Which operators carry a lower bound: 6 electrons in 7 orbitals of formyl cyanide with its C2–C3 bond stretched to 1.95 Å

Formyl cyanide (C₂HNO, SMILES O=CC#N, with its heavy atoms numbered from the left), with its C2–C3 bond stretched from 1.45 to 1.95 Å. Bond lengths in Å: C3–N 1.15. We keep 6 electrons in 7 localized RHF/6-31G orbitals, and freeze the other 22. Filled in the mean field: 1 = σ(C2–C3), 2 = sp(N), 3 = π(C3–N). Empty: 4 = σ*(C2–C3), 5 = π*(C3–N), 6 = outer sp(N), 7 = outer π(C3–N). Outer orbitals lie beyond the valence shells.

Let a_p and b_p remove an up and a down electron from orbital p, and E_pq = a_p†a_q + b_p†b_q. Then H = Σ h_pq E_pq + ½ Σ (pq|rs) (E_pq E_rs − δ_qr E_ps) is defined by these rounded integrals, with h_pq = h_qp and (pq|rs) = (qp|rs) = (rs|pq). Any others are set to zero. That can drop small repulsion integrals. With that and the rounding, this H is only a model of the active space. Energies are in millihartree.
h11 = −2385, h22 = −2776, h33 = −2617, h44 = −1686, h55 = −2301, h66 = −1346, h77 = −1416, h12 = 49, h14 = 310, h16 = −2, h24 = 56, h26 = 391, h27 = −2, h34 = 1, h35 = 154, h36 = 1, h37 = 377, h45 = 1, h46 = −27, h47 = −1, h57 = −57, h67 = −3
(11|11) = 568, (11|22) = 234, (11|33) = 351, (11|44) = 517, (11|55) = 393, (11|66) = 215, (11|77) = 304, (22|22) = 765, (22|33) = 484, (22|44) = 209, (22|55) = 501, (22|66) = 628, (22|77) = 432, (33|33) = 520, (33|44) = 300, (33|55) = 528, (33|66) = 417, (33|77) = 443, (44|44) = 564, (44|55) = 333, (44|66) = 192, (44|77) = 264, (55|55) = 559, (55|66) = 428, (55|77) = 450, (66|66) = 556, (66|77) = 389, (77|77) = 407
(13|13) = 22, (14|14) = 141, (15|15) = 36, (23|23) = 44, (25|25) = 57, (26|26) = 136, (27|27) = 15, (35|35) = 161, (36|36) = 15, (37|37) = 70, (45|45) = 19, (56|56) = 17, (57|57) = 72, (67|67) = 41
(11|14) = −48, (11|24) = 16, (11|26) = −15, (11|35) = 107, (11|37) = −57, (11|57) = −49, (22|14) = −48, (22|24) = −45, (22|26) = −190, (22|35) = −175, (22|37) = −91, (22|46) = 26, (22|57) = 85, (33|14) = −90, (33|24) = −16, (33|26) = −88, (33|35) = −39, (33|37) = −95, (33|57) = 21, (44|14) = 40, (44|24) = 21, (44|35) = 84, (44|37) = −47, (44|57) = −38, (55|14) = −106, (55|24) = −16, (55|26) = −103, (55|35) = −23, (55|37) = −117, (55|57) = 15, (66|14) = −41, (66|24) = −35, (66|26) = −132, (66|35) = −136, (66|37) = −65, (66|46) = 20, (66|57) = 64, (77|14) = −71, (77|26) = −67, (77|35) = −40, (77|37) = −65, (77|57) = 18
(13|15) = 27, (13|45) = −19, (14|35) = −38, (14|37) = 32, (14|57) = 29, (15|34) = −18, (15|45) = −25, (23|25) = −47, (23|67) = 34, (24|26) = 16, (24|35) = 18, (25|56) = −15, (25|67) = −40, (26|35) = 69, (26|37) = 53, (26|57) = −58, (27|56) = −15, (35|57) = −88

E₀ is the lowest energy of this finite-basis H for 6 electrons with total spin 0. ⟨H⟩ is linear in the moments γ_pq = ⟨E_pq⟩ and Γ(pq|rs) = ⟨E_pq E_rs⟩ − δ_qr γ_ps, the spin-free one- and two-electron reduced density matrices (RDMs). As H is real, we can take the state to be real, with γ_pq = γ_qp and Γ(pq|rs) = Γ(rs|pq) = Γ(qp|sr). Minimizing ⟨H⟩ over all values of the moments that meet a chosen set of necessary conditions is a semidefinite program, and gives a lower bound (the variational 2-RDM method, or bootstrap).

Our operators are the excitations E_pq, the triplet excitations M_pq = √6 b_p†a_q, the singlet pairs S_pq = b_q a_p + b_p a_q, the triplet pairs T_pq = √6 a_q a_p, the hole pairs S† and T†, and c_p = √2 a_p and c†. The square roots only clear fractions. Averaging a state over all directions of its spin leaves γ and Γ unchanged, so we always do so, for trial states too. Then γ and Γ determine the averages of our operators' products. Normal ordering gives
⟨E_pq†E_rs⟩ = δ_pr γ_qs + Γ(qp|rs)
⟨M_pq†M_rs⟩ = 3δ_pr γ_qs − Γ(qp|rs) − 2Γ(qs|rp)
⟨S_pq†S_rs⟩ = Γ(pr|qs) + Γ(ps|qr)
⟨T_pq†T_rs⟩ = Γ(pr|qs) − Γ(ps|qr)

The N-representability conditions that we impose are:
- Sum rules, two for the number of electrons and one for the total spin: Σ γ_pp = 6, Σ_r Γ(pq|rr) = 5γ_pq and Σ_r Γ(pr|rq) = −γ_pq.
- Box bounds: 0 ≤ γ_pp ≤ 2, 0 ≤ Γ(pp|qq) ≤ 4, and any other γ is within ±1 and Γ within ±2.
- ⟨A†A⟩ ≥ 0 for each single operator A above.
- The square O†O has ⟨O†O⟩ ≥ 0 for every real combination O of the operators in a chosen basis, so that their moment matrix ⟨A†B⟩ is positive semidefinite. It has a block for each type of operator, and the constant 1 counts as type E. Complete blocks give the P (S, T), Q (S†, T†) and G (E, M) conditions.

This H is small enough to diagonalize, so we do that first. To make a trial state, we take the main kets of the exact lowest state, and optimize and round their amplitudes. This trial state, which we don't normalize, gives an upper bound. In its kets, pq creates the singlet pair a_p†b_q† + a_q†b_p†, and pp creates a_p†b_p†.
ψ = 200|11 22 33⟩ − 33|11 22 55⟩ − 25|22 33 44⟩ − 10|11 33 66⟩ − 8|11 33 55⟩ − 7|13 22 45⟩ + 7|14 22 33⟩ − 6|11 26 35⟩ − 5|11 22 77⟩ + 5|22 44 55⟩ − 4|11 26 37⟩ − 4|22 33 55⟩ − 3|14 22 37⟩ + 2|11 22 35⟩ − 2|11 24 35⟩ + 2|11 55 66⟩ − 2|14 22 55⟩ + |11 22 57⟩ − |11 26 57⟩ − |11 33 46⟩ + |12 33 44⟩ + |26 35 44⟩ + |26 37 44⟩ + |33 44 66⟩
Its energy is U ≈ −9635.056, and its correlation energy, counted from its first ket, is 76. The orbitals hold 1.96, 1.99, 1.93, 0.04, 0.07, 0.01 and 0.00 electrons. By the gap we mean U minus the lower bound, and by a gain or loss a rise or fall of the lower bound. We also use E₀ to judge our progress and decide when to stop.

We start with all 211 operators in the basis. The bound is then −9643.74, and the gap is 8.68. Adding the T1 and T2 conditions as well, ⟨O†O + OO†⟩ ≥ 0 for every cubic O, would leave 1.488. The question is which of our operators the bound needs, if we let the gap grow to a limit of about 30. Choices are made before rounding, and ties or very near ties are broken arbitrarily. Gains, losses and computed bounds follow from the rounded gaps, so a very small gain or loss shows as zero. Moments, matrix entries, weights and other diagnostics are each rounded from unrounded values, so they can disagree in the last digits, or show as zero when small. Numbers are computed in floating point unless they are called proved. Proved bounds are rounded outwards, and the windows between them come from the printed numbers, as do percentages. By the minimizer we mean the optimal moments, taken near their analytic centre if they aren't unique.

Leaving aside the smallest blocks:
block | operators | gap without it | gap with no other block
E | 50 | 131.2 | 76.4
M | 49 | 15.28 | 2152
S | 28 | 12.77 | 6684
S† | 28 | 12.01 | 6881
T | 21 | 9.20 | 13363
T† | 21 | 8.68 | 13294

The dual solution is a certificate: it writes ⟨H⟩ as the bound plus nonnegative terms, such as weighted squares. A term's slack is its value in ψ, so the slacks add up to the gap and show where the bound, or ψ, falls short. In a tight certificate, an operator's square can therefore have a large weight only if the operator nearly annihilates ψ. A certificate's split into squares isn't unique, so squares that we quote in different places can come from different splits.

These are some of the certificate's main squares:
weight | operator | slack
533 | E26 + 0.22 E37 + 0.18 E35 + 0.28 + … | 0.6
302 | E37 + 0.18 E14 − 0.07 E35 + 0.14 + … | 0.4
197 | E35 + 0.58 E11 − 0.54 E57 + 0.51 E44 + … | 0.9
170 | E14 + 0.45 E44 + 0.34 E11 − 0.62 + … | 0.4
110 | S22† + 0.21 S33† − 0.19 S35† − 0.15 S26† + … | 0.3
68 | E11 + 0.98 E44 − 0.44 E57 − 1.44 + … | 0.3
66 | S11† − 0.18 S14† + 0.18 S35† + 0.14 S33† + … | 0.4
46 | S55 + 0.48 S77 − 0.47 S57 − 0.25 S14 + … | 0.3
35 | M14 − 0.43 M35 − 0.35 M11 − 0.31 M44 + … | 0.3
Since E26 takes an electron from the nearly empty outer sp(N), it nearly annihilates ψ, and its square averages to only 0.015 there.
Since E37 takes an electron from the nearly empty outer π(C3–N), it nearly annihilates ψ, and its square averages to only 0.0062 there.
The sum E11 + E44 counts the electrons in σ(C2–C3) and σ*(C2–C3) together, and that number fluctuates much less than its parts: its variance is 0.0020 in ψ, against 0.070 for E11 alone.

We first remove the whole of blocks T†, c and c†, which leaves a gap of 8.68. We then try removing each operator in turn, and drop E72, E76, E77, M16, M21, M61, M64, M74, M77, S16, S15†, S16†, S17†, S23†, S25†, S27†, S36†, S37†, S56†, S57†, S67†, T13, T15, T17, T34, T45 and T46, which add little. That leaves a gap of 8.82. From here we remove one operator at a time. Removing an operator is like adding an infinite ε to its diagonal entry in the moment matrix. As ε grows, the bound falls at the rate Z, the operator's diagonal entry in the certificate's Gram matrix. But Z shrinks as other operators take over, at first over the range r = −Z/(dZ/dε). So Zr is a rough guide to the loss. It is usually too low, and far too low if the others can't take over fully. One extra solve gives Z and r for every operator, from the interior-point solver's Hessian on the central path at a barrier weight of gap/200. The first time, we try every removal by solving again. After that we try the four with the least Zr, five at random, and those that lost least when last tried. We take the one that loses least, and the tables show it with a random sample of the others that we tried.

Next we remove these, with the gap after each: E74 → 8.83; S47† → 8.84; S34† → 8.85; T16 → 8.86; S13† → 8.86; S45† → 8.86; S14† → 8.87; S56 → 8.89; E64 → 8.92; M54 → 8.94; T56 → 8.96; S13 → 8.99; M33 → 9.01; E56 → 9.03; S27 → 9.06; M51 → 9.08; M31 → 9.11; M72 → 9.14; S36 → 9.16; T47 → 9.19; S12 → 9.22; S24† → 9.26; T12 → 9.31; M76 → 9.35; S45 → 9.40; S15 → 9.42; S34 → 9.43; S17 → 9.43; S47 → 9.46; S26† → 9.52; M71 → 9.58; S23 → 9.63; S25 → 9.67; M12 → 9.73; S46† → 9.81; S37 → 9.89; S67 → 9.89; M13 → 9.97; T24 → 10.04; M17 → 10.09.

With 109 operators left, the gap is 10.09. We try 11 removals, and show 5.
operator | Z | r | Zr | loss
E61 | 0.036 | 2.3 | 0.083 | 0.26
E65 | 2.1 | 0.057 | 0.12 | 0.10
M15 | 1.8 | 0.038 | 0.068 | 0.07
M53 | 0.93 | 1.3 | 1.2 | 4.44
S22 | 0.52 | 1.9 | 1.0 | 1.63
We remove M15, which moves an electron from π*(C3–N) to σ(C2–C3) and flips its spin.
The new minimizer has Γ(15|65) = 0.075 (0.00 in ψ; coefficient 0 in ⟨H⟩), γ55 = 0.07, γ66 = 0.01, Γ(11|55) = 0.12, Γ(15|51) = −0.06, Γ(55|66) = 0.01 and Γ(56|65) = −0.01. For O = M15 + M56,
⟨O†O⟩ = [3γ55 − 2Γ(11|55) − Γ(15|51)] + [3γ66 − 2Γ(55|66) − Γ(56|65)] − 6Γ(15|65) = 0.03 + 0.02 − 0.45 = −0.40, against 0.038 in ψ.

Next we remove these, with the gap after each: M34 → 10.23; T23 → 10.32.

With 106 operators left, the gap is 10.32. We try 13 removals, and show 5.
operator | Z | r | Zr | loss
E12 | 3.4 | 0.031 | 0.11 | 0.10
E22 | 62 | 0.025 | 1.6 | 3.01
E27 | 44 | 0.0074 | 0.33 | 0.65
E54 | 30 | 0.010 | 0.30 | 0.15
S44† | 0.93 | 0.73 | 0.68 | 0.58
We remove E12, which moves an electron from sp(N) to σ(C2–C3).
The new minimizer has Γ(12|53) = −0.032 (0.001 in ψ; coefficient 0 in ⟨H⟩). For A = E35, B = E12, C = E53 and D = E42,
⟨A†A⟩ = γ55 + Γ(35|53) = 0.073
⟨A†B⟩ = Γ(12|53) = −0.0318, ⟨B†B⟩ = γ22 + Γ(12|21) = 0.034
⟨A†C⟩ = Γ(35|35) = −0.337, ⟨B†C⟩ = Γ(12|35) = 0.005, ⟨C†C⟩ = γ33 + Γ(35|53) = 1.93
⟨A†D⟩ = Γ(24|35) = −0.092, ⟨B†D⟩ = Γ(12|24) = −0.066, ⟨C†D⟩ = Γ(24|53) = 0.02, ⟨D†D⟩ = γ22 + Γ(24|42) = 1.94
So O = A + 0.7B + 0.2C + 0.1D has ⟨O†O⟩ = −0.019, against 0.038 in ψ.

Next we remove these, with the gap after each: T37 → 10.54; E65 → 10.64; T67 → 10.67; M43 → 10.75; E71 → 10.88; S46 → 11.01; S26 → 11.11.

With 98 operators left, the gap is 11.11. We try 13 removals, and show 6.
operator | Z | r | Zr | loss
E32 | 2.0 | 0.053 | 0.11 | 0.15
E67 | 11 | 0.010 | 0.11 | 0.12
M57 | 10 | 0.019 | 0.19 | 0.21
S35 | 6.8 | 0.016 | 0.11 | 0.10
S57 | 19 | 0.0056 | 0.11 | 0.09
T57 | 3.6 | 0.017 | 0.061 | 0.70
We remove S57, which takes a singlet pair from π*(C3–N) and outer π(C3–N).
The new minimizer has Γ(56|76) = −0.0026 (0.0000 in ψ; coefficient 0 in ⟨H⟩), Γ(57|75) = −0.005 (0.000 in ψ; coefficient 72 in ⟨H⟩, counting every term with this moment), Γ(26|26) = −0.115 (−0.098 in ψ; coefficient 136 in ⟨H⟩), Γ(22|22) = 1.97, Γ(25|27) = −0.004, Γ(55|77) = 0.005 and Γ(66|66) = 0.0072. For O = S57 + 0.9 S66 + 0.06 S22,
⟨O†O⟩ = [Γ(55|77) + Γ(57|75)] + 1.62Γ(66|66) + 0.0072Γ(22|22) + 3.6Γ(56|76) + 0.24Γ(25|27) + 0.216Γ(26|26) = 0.0000 + 0.0117 + 0.0142 − 0.0094 − 0.0010 − 0.0248 = −0.0093, against 0.0013 in ψ.

Next we remove these, with the gap after each: S35 → 11.31; E67 → 11.41; S14 → 11.50.

With 94 operators left, the gap is 11.50. We try 15 removals, and show 8.
operator | Z | r | Zr | loss
E11 | 181 | 0.039 | 7.1 | 136.4
E16 | 7.8 | 0.011 | 0.086 | 1.70
E43 | 0.22 | 0.92 | 0.20 | 0.16
E61 | 0.044 | 2.4 | 0.11 | 0.41
M45 | 1.0 | 0.18 | 0.18 | 0.24
M67 | 5.3 | 0.019 | 0.10 | 0.14
S66 | 28 | 0.012 | 0.34 | 79.4
T57 | 4.0 | 0.016 | 0.064 | 0.92
We remove M67, which moves an electron from outer π(C3–N) to outer sp(N) and flips its spin. That makes the constant matter more: its loss rises from 2.16 to 2.93.
The new minimizer has Γ(46|77) = 0.010 (0.000 in ψ; coefficient 0 in ⟨H⟩) and Γ(24|77) = −0.004 (0.000 in ψ; coefficient 0 in ⟨H⟩). For A = M47, B = M67, C = M27 and D = M63,
⟨A†A⟩ = 3γ77 − 2Γ(44|77) − Γ(47|74) = 0.015
⟨A†B⟩ = −2Γ(46|77) − Γ(47|76) = −0.0167, ⟨B†B⟩ = 3γ77 − 2Γ(66|77) − Γ(67|76) = 0.018
⟨A†C⟩ = −2Γ(24|77) − Γ(27|74) = 0.0080, ⟨B†C⟩ = −2Γ(26|77) − Γ(27|76) = 0.0054, ⟨C†C⟩ = 3γ77 − 2Γ(22|77) − Γ(27|72) = 0.016
⟨A†D⟩ = −Γ(36|47) − 2Γ(37|46) = −0.04, ⟨B†D⟩ = 3γ37 − Γ(36|67) − 2Γ(37|66) = −0.05, ⟨C†D⟩ = −2Γ(26|37) − Γ(27|36) = 0.15, ⟨D†D⟩ = 3γ33 − 2Γ(33|66) − Γ(36|63) = 5.74
So O = A + 0.9B − 0.8C + 0.04D has ⟨O†O⟩ = −0.018, against 0.020 in ψ.

Next we remove these, with the gap after each: E43 → 11.79; M47 → 11.90; M45 → 11.99; E63 → 12.14.

With 89 operators left, the gap is 12.14. We try 12 removals, and show 9.
operator | Z | r | Zr | loss
E21 | 13 | 0.013 | 0.17 | 0.43
E32 | 2.5 | 0.052 | 0.13 | 0.14
E34 | 34 | 0.042 | 1.4 | 2.55
E41 | 6.7 | 1.6 | 11 | 21.4
E61 | 0.046 | 2.4 | 0.11 | 0.43
M42 | 0.046 | 4.3 | 0.20 | 0.20
M63 | 0.038 | 3.2 | 0.12 | 0.09
S12† | 4.8 | 0.025 | 0.12 | 0.22
T57 | 4.7 | 0.015 | 0.071 | 20.1
We remove M63, which moves an electron from π(C3–N) to outer sp(N) and flips its spin.
The new minimizer has Γ(22|55) = 0.129 (0.121 in ψ) and Γ(25|25) = −0.12 (−0.08 in ψ; coefficient 57 in ⟨H⟩). For A = M25, B = M52 and C = M63,
⟨A†A⟩ = 3γ55 − 2Γ(22|55) − Γ(25|52) = 0.0284
⟨A†B⟩ = −3Γ(25|25) = 0.3629, ⟨B†B⟩ = 3γ22 − 2Γ(22|55) − Γ(25|52) = 5.74
⟨A†C⟩ = −Γ(25|36) − 2Γ(26|35) = 0.192, ⟨B†C⟩ = −2Γ(23|65) − Γ(25|63) = 0.02, ⟨C†C⟩ = 3γ33 − 2Γ(33|66) − Γ(36|63) = 5.74
So O = A − 0.06B − 0.03C has ⟨O†O⟩ = −0.00077, against 0.0040 in ψ.

With 88 operators left, the gap is 12.23. We try 11 removals, and show 8.
operator | Z | r | Zr | loss
E16 | 7.1 | 0.012 | 0.085 | 2.35
E31 | 18 | 0.032 | 0.58 | 0.81
E61 | 0.046 | 2.4 | 0.11 | 0.44
S24 | 2.7 | 0.058 | 0.16 | 0.10
S66 | 24 | 0.014 | 0.34 | 79.6
S12† | 4.8 | 0.025 | 0.12 | 0.22
S22† | 73 | 0.038 | 2.8 | 4.32
T57 | 4.7 | 0.015 | 0.071 | 20.1
We remove S24, which takes a singlet pair from sp(N) and σ*(C2–C3).
The new minimizer has Γ(26|46) = 0.026 (0.000 in ψ; coefficient 0 in ⟨H⟩), Γ(22|44) = 0.06, Γ(24|42) = −0.03 and Γ(66|66) = 0.007. For O = S66 − 0.9 S24,
⟨O†O⟩ = 2Γ(66|66) + 0.81[Γ(22|44) + Γ(24|42)] − 3.6Γ(26|46) = 0.014 + 0.024 − 0.094 = −0.056, against 0.042 in ψ.

With 87 operators left, the gap is 12.33. We try 13 removals, and show 5.
operator | Z | r | Zr | loss
E16 | 6.9 | 0.013 | 0.090 | 2.28
E32 | 2.7 | 0.054 | 0.15 | 0.18
E51 | 0.94 | 1.3 | 1.2 | 1.92
S12† | 5.2 | 0.025 | 0.13 | 0.21
T57 | 4.7 | 0.015 | 0.071 | 20.1
We remove E32, which moves an electron from sp(N) to π(C3–N).
The new minimizer has Γ(23|23) = 0.025 (0.012 in ψ; coefficient 44 in ⟨H⟩) and Γ(23|34) = 0.008 (0.001 in ψ; coefficient 0 in ⟨H⟩). For A = E34, B = E23, C = E32 and D = E51,
⟨A†A⟩ = γ44 + Γ(34|43) = 0.0104
⟨A†B⟩ = Γ(23|43) = −0.0020, ⟨B†B⟩ = γ33 + Γ(23|32) = 0.0161
⟨A†C⟩ = γ24 + Γ(23|34) = 0.0142, ⟨B†C⟩ = Γ(23|23) = 0.0246, ⟨C†C⟩ = γ22 + Γ(23|32) = 0.070
⟨A†D⟩ = Γ(15|34) = 0.105, ⟨B†D⟩ = Γ(15|23) = 0.003, ⟨C†D⟩ = Γ(15|32) = −0.004, ⟨D†D⟩ = γ11 + Γ(15|51) = 1.89
So O = A + 0.7B − 0.4C − 0.06D has ⟨O†O⟩ = −0.0047, against 0.012 in ψ.

Next we remove these, with the gap after each: M52 → 12.66; M32 → 12.77; M23 → 12.80; E47 → 12.94.

With 82 operators left, the gap is 12.94. We try 11 removals, and show 5.
operator | Z | r | Zr | loss
E61 | 0.049 | 2.4 | 0.12 | 0.48
M42 | 0.048 | 4.3 | 0.21 | 0.22
M44 | 10 | 0.048 | 0.48 | 3.00
S12† | 4.6 | 0.027 | 0.12 | 0.22
T14 | 10 | 0.024 | 0.24 | 0.34
We remove M42, which moves an electron from sp(N) to σ*(C2–C3) and flips its spin.

Next we remove these, with the gap after each: S12† → 13.42; E61 → 13.75.

With 79 operators left, the gap is 13.75. We try 11 removals, and show 8.
operator | Z | r | Zr | loss
E15 | 50 | 0.056 | 2.8 | 38.5
E21 | 31 | 0.035 | 1.1 | 97.0
E73 | 3.7 | 1.9 | 7.0 | 10.94
M46 | 3.1 | 0.043 | 0.13 | 2.07
S22† | 79 | 0.054 | 4.3 | 92.1
T14 | 9.0 | 0.027 | 0.24 | 0.41
T25 | 2.8 | 0.17 | 0.48 | 0.37
T35 | 6.8 | 0.029 | 0.20 | 0.44
We remove T25, which takes a triplet pair from sp(N) and π*(C3–N).
The new minimizer has Γ(22|57) = −0.016 (−0.003 in ψ; coefficient 170 in ⟨H⟩) and Γ(26|73) = 0.0076 (0.0052 in ψ; coefficient 106 in ⟨H⟩). For A = T27, B = T36 and C = T25,
⟨A†A⟩ = Γ(22|77) − Γ(27|72) = 0.006
⟨A†B⟩ = Γ(23|76) − Γ(26|73) = −0.012, ⟨B†B⟩ = Γ(33|66) − Γ(36|63) = 0.024
⟨A†C⟩ = Γ(22|57) − Γ(25|72) = −0.020, ⟨B†C⟩ = Γ(23|56) − Γ(26|53) = −0.051, ⟨C†C⟩ = Γ(22|55) − Γ(25|52) = 0.19
So O = A + 0.8B + 0.3C has ⟨O†O⟩ = −0.017, against 0.0061 in ψ.

With 78 operators left, the gap is 14.12. We try 13 removals, and show 6.
operator | Z | r | Zr | loss
E11 | 194 | 0.046 | 8.9 | 378
M57 | 18 | 0.051 | 0.92 | 60.7
S44 | 25 | 0.028 | 0.70 | 0.57
T14 | 8.5 | 0.026 | 0.22 | 0.38
T26 | 124 | 0.0012 | 0.15 | 20.5
T35 | 6.0 | 0.028 | 0.17 | 0.36
We remove T35, which takes a triplet pair from π(C3–N) and π*(C3–N).
The new minimizer has Γ(13|45) = 0.018 (0.003 in ψ; coefficient −38 in ⟨H⟩), Γ(15|43) = −0.009 (−0.001 in ψ; coefficient −36 in ⟨H⟩), Γ(11|44) = 0.005, Γ(14|41) = 0.005, Γ(33|55) = 0.012 and Γ(35|53) = −0.001. For O = T14 − 0.8 T35,
⟨O†O⟩ = [Γ(11|44) − Γ(14|41)] + 0.64[Γ(33|55) − Γ(35|53)] − 1.6[Γ(13|45) − Γ(15|43)] = 0.000 + 0.008 − 0.043 = −0.035, against 0.014 in ψ.

Next we remove these, with the gap after each: T14 → 14.54; S44 → 14.95; S77† → 15.20.

With 74 operators left, the gap is 15.20. We try 10 removals, and show 7.
operator | Z | r | Zr | loss
E57 | 103 | 0.024 | 2.5 | 36.5
M26 | 55 | 0.046 | 2.5 | 64.7
M46 | 3.8 | 0.040 | 0.15 | 2.14
M55 | 23 | 0.059 | 1.4 | 5.00
M73 | 0.10 | 3.8 | 0.38 | 0.59
T36 | 13 | 0.041 | 0.53 | 0.44
T57 | 4.8 | 0.018 | 0.086 | 20.0
We remove T36, which takes a triplet pair from π(C3–N) and outer sp(N).
The new minimizer has Γ(23|76) = −0.009 (−0.003 in ψ; coefficient 68 in ⟨H⟩), Γ(26|73) = 0.009 (0.005 in ψ; coefficient 106 in ⟨H⟩), Γ(22|77) = 0 (0.006 in ψ), Γ(27|72) = 0, Γ(33|66) = 0.009 and Γ(36|63) = 0.000. For O = T27 + 0.8 T36,
⟨O†O⟩ = [Γ(22|77) − Γ(27|72)] + 0.64[Γ(33|66) − Γ(36|63)] + 1.6[Γ(23|76) − Γ(26|73)] = 0.000 + 0.006 − 0.029 = −0.023, against 0.010 in ψ.

Next we remove these, with the gap after each: T27 → 16.01; S11 → 16.47.

With 71 operators left, the gap is 16.47. We try 13 removals, and show 5.
operator | Z | r | Zr | loss
E16 | 24 | 0.027 | 0.65 | 20.5
E57 | 106 | 0.030 | 3.2 | 36.3
M62 | 0.27 | 2.7 | 0.73 | 0.69
M73 | 0.12 | 3.9 | 0.47 | 0.63
T57 | 4.4 | 0.021 | 0.092 | 20.0
We remove M73, which moves an electron from π(C3–N) to outer π(C3–N) and flips its spin.
The new minimizer has Γ(37|37) = −0.10 (−0.05 in ψ; coefficient 70 in ⟨H⟩) and Γ(33|77) = 0.007 (0.002 in ψ). For A = M37, B = M55 and C = M73,
⟨A†A⟩ = 3γ77 − 2Γ(33|77) − Γ(37|73) = 0.009
⟨A†B⟩ = −2Γ(35|57) − Γ(37|55) = −0.012, ⟨B†B⟩ = 3γ55 − 3Γ(55|55) = 0.023
⟨A†C⟩ = −3Γ(37|37) = 0.29, ⟨B†C⟩ = −2Γ(35|57) − Γ(37|55) = −0.01, ⟨C†C⟩ = 3γ33 − 2Γ(33|77) − Γ(37|73) = 5.75
So O = A + 0.4B − 0.05C has ⟨O†O⟩ = −0.011, against 0.0071 in ψ.

Next we remove M62, which leaves a gap of 17.76.

With 69 operators left, the gap is 17.76. We try 13 removals, and show 7.
operator | Z | r | Zr | loss
1 | 1213 | 0.0019 | 2.3 | 39.6
E31 | 17 | 0.037 | 0.63 | 0.79
E52 | 0.52 | 1.2 | 0.62 | 1.03
M24 | 6.0 | 0.066 | 0.40 | 1.02
M75 | 3.4 | 0.33 | 1.1 | 7.80
S33† | 11 | 0.026 | 0.29 | 61.0
S44† | 1.3 | 1.3 | 1.7 | 2.07
We remove E31, which moves an electron from σ(C2–C3) to π(C3–N).
The new minimizer has Γ(13|57) = −0.05 (0.00 in ψ; coefficient 0 in ⟨H⟩) and γ16 = 0.05 (0.00 in ψ; coefficient −4 in ⟨H⟩). For A = E57, B = E31 and C = E36,
⟨A†A⟩ = γ77 + Γ(57|75) = 0.01
⟨A†B⟩ = Γ(13|57) = −0.050, ⟨B†B⟩ = γ11 + Γ(13|31) = 0.06
⟨A†C⟩ = Γ(36|75) = 0.004, ⟨B†C⟩ = γ16 + Γ(13|36) = 0.043, ⟨C†C⟩ = γ66 + Γ(36|63) = 0.02
So O = A + 0.8B − 0.7C has ⟨O†O⟩ = −0.076, against 0.049 in ψ.

Next we remove these, with the gap after each: E52 → 19.61; M24 → 20.12; S44† → 22.14.

With 65 operators left, the gap is 22.14. We try 12 removals, and show 6.
operator | Z | r | Zr | loss
1 | 1513 | 0.0022 | 3.3 | 96.9
E22 | 99 | 0.10 | 10 | 226.1
E51 | 2.5 | 1.9 | 4.8 | 5.46
M11 | 14 | 0.076 | 1.1 | 2.04
M25 | 3.7 | 0.12 | 0.44 | 59.7
S66† | 0.68 | 2.4 | 1.6 | 2.63
We remove M11, which flips the spin in σ(C2–C3).
The new minimizer has Γ(12|71) = −0.139 (0.00 in ψ; coefficient 0 in ⟨H⟩), γ11 = 1.940, γ77 = 0.011, Γ(11|11) = 1.934, Γ(11|27) = 0.15, Γ(22|77) = 0 and Γ(27|72) = 0. For O = M11 − 0.9 M27,
⟨O†O⟩ = [3γ11 − 3Γ(11|11)] + 0.81[3γ77 − 2Γ(22|77) − Γ(27|72)] + 1.8[Γ(11|27) + 2Γ(12|71)] = 0.018 + 0.027 − 0.230 = −0.185, against 0.026 in ψ.

Next we remove these, with the gap after each: M46 → 26.17; S66† → 28.59.

Every removal that we try now would take the gap past our limit, so we stop. A check of all the removals shows that the cheapest, of M44, would raise it to 31.0. We end with these 62 operators, for which the bound is −9663.65 and the gap is 28.59:
Block E: all but E12, E31, E32, E43, E47, E52, E56, E61, E63, E64, E65, E67, E71, E72, E74, E76 and E77
Block M: M14, M22, M25, M26, M27, M35, M36, M37, M41, M44, M53, M55, M56, M57, M65, M66, M75
Block S: S22, S33, S55, S66, S77
Block S†: S11†, S22†, S33†, S35†, S55†
Block T: T26, T57

Losses don't add. Two operators that can stand in for each other lose more together than the sum, and two that need each other lose less. We try a random 40 of the 1121 pairs that share an orbital or a block. These are the three that lose most relative to the sum, the two that lose least, and three more at random:
A | B | without A | without B | without both
E11 | E46 | 755 | 263.2 | 1016
E13 | E15 | 106.9 | 119.9 | 204.8
E16 | E24 | 27.1 | 176.8 | 189.2
E34 | E44 | 72.6 | 554 | 612
E34 | M53 | 72.6 | 6.3 | 85.1
E51 | E54 | 6.0 | 126.9 | 220.7
E54 | M65 | 126.9 | 6.0 | 132.7
E75 | M37 | 8.7 | 137.5 | 161.8

The sum-of-squares certificate for the conditions that we chose, rounded to rational numbers and verified in exact arithmetic, proves E₀ ≥ −9663.66. These are some of its main squares:
weight | operator | slack
523 | E26 − 0.21 E22 + 0.12 E35 + 0.33 + … | 2.8
271 | E44 + 0.87 E11 + 0.39 E35 − 1.75 + … | 0.9
236 | E14 − 0.32 E35 + 0.19 E57 + 0.17 E41 + … | 1.2
123 | E35 − 0.57 E66 − 0.54 E22 + 0.38 + … | 1.5
59 | M14 − 0.21 M35 − 0.21 M44 + 0.16 M22 + … | 0.6
35 | M35 + 0.33 M22 − 0.22 M44 − 0.2 M55 + … | 0.2
The sum E11 + E44 counts the electrons in σ(C2–C3) and σ*(C2–C3) together, and that number fluctuates much less than its parts: its variance is 0.0020 in ψ, against 0.069 for E44 alone.

With the trial state, we have proved −9663.66 ≤ E₀ ≤ −9635.05, a window of 28.61, or 38% of ψ's correlation energy. Our earlier diagonalization gave E₀ ≈ −9636.36, so the lower bound is off by 27.30 and the upper by 1.31.